The 2pπ level of SiF²²⁺ at R = 0.6 bohr

An electron in ℝ³ has H = −½Δ − 14/r_A − 9/r_B in atomic units, with A and B fixed 0.6 apart. In ξ = (r_A+r_B)/0.6 and η = (r_B−r_A)/0.6, 2pπ has axial angular momentum m = 1, no node in ξ and no node in η. We enclose the 2pπ eigenvalue E.

Bounds are rounded outwards (lower ones down, upper ones up). Gaps and percentages come from the printed numbers, unless stated otherwise.

At R = 0 the level is the 2p state of charge 23, at −529/8. At large R, 2pπ becomes A's n = 2 parabolic state with n₁ = 0, n₂ = 0, at −49/2.

With E = −(50/9)p², 2r_Ar_B(H−E) splits into
X = −∂(ξ²−1)∂ + 1/(ξ²−1) + p²(ξ²−1) − 13.8ξ on ξ > 1 and Y = −∂(1−η²)∂ + 1/(1−η²) + p²(1−η²) − 3η on |η| < 1.
Let α be X's lowest eigenvalue, and β Y's lowest. Both grow with p, and they cancel at the p of 2pπ. So any p and λ with α ≥ λ ≥ −β prove E ≥ −(50/9)p², and the reverse inequalities prove the reverse.

For a lower bound take p = 2.66 and λ = −6.53, and put ν = 13.8/2p = 345/133 and x = 5.32(ξ−1). Expand in Laguerre functions, f = √x e^(−x/2) Σ cₖLₖ⁽¹⁾(x), whose squared norms go as the binomials C(k+1,1). X is the diagonal 10.64(k+1) − ν(ν−1) − 13.8, plus D†D with D = x d/dx + x/2 − 212/133, minus 2.66/(x+10.64). D†D is a sum of squares that link neighbouring k. The last term is −1/4 plus more squares, since f²x/(x+10.64) is the minimum of (f−d)² + xd²/10.64 over a second series d with coefficients dₖ. Dropping the squares that reach k ≥ 2 can only lower X + 6.53. It leaves a diagonal tail ≥ 20.2 and this form, exact in the proof and rounded here:
−1.015c₀² + 19.25c₁² + (1.094c₀ + 2c₁)² + 0.25(c₀ − d₀)² + 0.5(c₁ − d₁)² + 0.04699(d₀ − d₁)².
Gaussian elimination, here and below on the exact form, gives the pivots 0.297 (d₀), 0.222 (c₀), 0.532 (d₁), 2.12 (c₁). Each negative one counts an eigenvalue under λ, and with no negative pivot, α ≥ −6.53.

On series Σ (2l+1)uₗPₗ⁽¹⁾(η) of associated Legendre functions, Y − 6.53 has the form Σ C(l+1,2)[(2l+1)(l²+l−9.53)uₗ² + 3(l+2)(uₗ−uₗ₊₁)² + 7.0756(l+2)(l+3)(uₗ−uₗ₊₂)²/(2l+3)]. Dropping the squares that reach l ≥ 7 leaves a tail ≥ 46.47 and this symmetric 6×6 band matrix:
l | diagonal | to l+1 | to l+2 | pivot
1 | 3.391 | −9 | −16.98 | 3.39
2 | 52.70 | −36 | −60.65 | 28.8
3 | 388.2 | −90 | −141.5 | 75.1
4 | 1543 | −180 | −270.2 | 512
5 | 4014 | −315 | – | 2868
6 | 9449 | – | – | 9151
With no negative pivot, β ≥ 6.53 and E ≥ −(50/9)(2.66)² ≥ −39.31.

For an upper bound keep every square, but set the coefficients with k ≥ 2 or l ≥ 7 to zero, which can only raise α and β. At p = 2.65, λ = −6.55 and ν = 138/53, X + 6.55 gives
−1.076c₀² + 19.05c₁² + (1.104c₀ + 2c₁)² + 2(0.1038c₁)² + 0.25(c₀ − d₀)² + 0.5(c₁ − d₁)² + 0.04717(d₀ − d₁)² + 0.1415d₁²,
which is about −1.3 at (d₀, c₀, d₁, c₁) = (7, 9, 0, −1), so α < −6.55. Y − 6.55 gives Σ C(l+1,2)[(2l+1)(l²+l−9.55)uₗ² + 3(l+2)(uₗ−uₗ₊₁)² + 7.0225(l+2)(l+3)(uₗ−uₗ₊₂)²/(2l+3)], which is about −619 at (u₁, u₂, u₃, u₄, u₅, u₆) = (100, 24, 7, 1, 0, 0). So β < 6.55 and E < −39.01.

Keeping N Laguerre and L Legendre terms, and tuning p, gives these bounds on E. The spreads are the distances between the two bounds on α, and on β, at the true p.
N | L | α spread | β spread | lower | upper | gap/(−E) | time
0 | 0 | – | – | −91.6 | none | – | 5 ms
2 | 2 | 0.0002 | 6 | −71.9 | −37.7 | 87% | 8 ms
2 | 4 | 0.0002 | 0.3 | −40.06 | −39.14 | 2.3% | 6 ms
2 | 6 | 0.0002 | 0.001 | −39.1768 | −39.1730 | 0.0097% | 7 ms
3 | 8 | 1×10⁻⁶ | 1×10⁻⁶ | −39.1732947 | −39.1732868 | 2.0×10⁻⁵% | 7 ms
4 | 10 | 3×10⁻⁸ | 6×10⁻¹⁰ | −39.173287848 | −39.173287753 | 2.4×10⁻⁷% | 8 ms
The first row, with no squares, solves 4p + 6.9/p − 47.61/p² = 15.05. With long cuts but one whole group of squares omitted, the bound is −69.4 without p²(1−η²) (77% too low), −45.9 without 3(1−η) (17% too low), −41.9 without D†D (7.0% too low) and −39.31 without the differences of the dₖ (0.35% too low).

Uncertified, the eigenfunctions of X and Y for 2pπ have ⟨ξ⟩ = 1.452, ⟨ξ²⟩ = 2.206, ⟨η⟩ = 0.462 and ⟨η²⟩ = 0.360. So ⟨1/r_A⟩ = (10/3)(1.452 + 0.462)/(2.206 − 0.360) = 3.46, ⟨1/r_B⟩ = (10/3)(1.452 − 0.462)/(2.206 − 0.360) = 1.79. Their unrounded values give ⟨−½Δ⟩ = 25.3 and, by the virial theorem, dE/dR = 23.

Changing the number of η nodes from 0, cuts that reach a gap of 0.01% before rounding give:
level | ξ, η nodes | p | N | L | E
2pπ | 0, 0 | 2.7 | 2 | 6 | [−39.177, −39.173]
3dπ | 0, 1 | 2.3 | 3 | 6 | [−28.725, −28.722]
4fπ | 0, 2 | 1.8 | 3 | 7 | [−18.042, −18.040]
5gπ | 0, 3 | 1.4 | 4 | 7 | [−11.083, −11.081]
6hπ | 0, 4 | 1.2 | 5 | 8 | [−7.5092, −7.5089]